Bazley's bounds for two particles on a sphere around a magnetic monopole, with Rydberg-dressed repulsion

Two charged particles on a sphere that is pierced evenly by two flux quanta have H = ½(π₁² + π₂²) + V, with V = 200/(1 + r⁶) along the chord r, for unit radius. The π are kinetic momenta, every Landau level is kept, and there is no Zeeman term. E is the lowest level with total angular momentum 0, whose states are spatially symmetric.

Bounds are rounded outwards (lower ones down, upper ones up). Gaps come from the printed numbers.

Write the state as f(r) times the free state in the lowest Landau level. On f, H = 1 + K + V, and means ⟨…⟩ have the weight r⁵ on [0, 2]. Here Krᵏ = ¼k(k + 6) rᵏ − k(k + 4) rᵏ⁻², so Kr² = −12 + 4r². ⟨Krᵏ⟩ = 0 gives ⟨r²⟩ = 3, ⟨r⁴⟩ = 48/5, ⟨r⁶⟩ = 32, ⟨r⁸⟩ = 768/7 and ⟨r¹⁰⟩ = 384.

K has eigenfunctions f₀ = 1 and f₁ = 1 − (1/3)r², at 0 and 4, and ⟨f₁²⟩ = ⟨1 − (2/3)r² + (1/9)r⁴⟩ = 1 − 2 + 16/15 = 1/15. If P projects on the first n, Schwarz's inequality gives Bazley's V ≥ P(PV⁻¹P)⁻¹P. K plus this smaller operator is an n × n matrix with all other levels untouched, so its levels are lower bounds. V⁻¹ = (1 + r⁶)/200 needs
⟨f₀|1 + r⁶|f₀⟩ = ⟨1 + r⁶⟩ = 1 + 32 = 33
⟨f₀|1 + r⁶|f₁⟩ = ⟨1 − (1/3)r² + r⁶ − (1/3)r⁸⟩ = 1 − 1 + 32 − 256/7 = −32/7
⟨f₁|1 + r⁶|f₁⟩ = ⟨1 − (2/3)r² + (1/9)r⁴ + r⁶ − (2/3)r⁸ + (1/9)r¹⁰⟩ = 167/105.
Normalized, V⁻¹ ≈ [[0.1650, −0.08853], [−0.08853, 0.1193]], which is inverted before rounding.
n = 1 gives the level 200/33 ≈ 6.061, but f₁ stays at 4, so only E − 1 ≥ 4.
For n = 2, inverting and adding K gives [[10.070, 7.473], [7.473, 17.929]], with lowest eigenvalue 13.9995 − √(3.9295² + 7.473²) ≈ 5.556 < 10, so E − 1 ≥ 5.556.

Rayleigh–Ritz in the same functions gives upper bounds. Here are the bounds on E − 1, with gaps relative to V's shift of this level, about 5.66.
n | lower | upper | gap
1 | 4.000 | 13.045 | 160%
2 | 5.556 | 6.167 | 11%
4 | 5.6627 | 5.6660 | 0.058%
8 | 5.6639489 | 5.6639514 | 4.4×10⁻⁵%
16 | 5.66395085623 | 5.66395085629 | 1.1×10⁻⁹%
Altogether 6.66395085623 ≤ E ≤ 6.66395085629.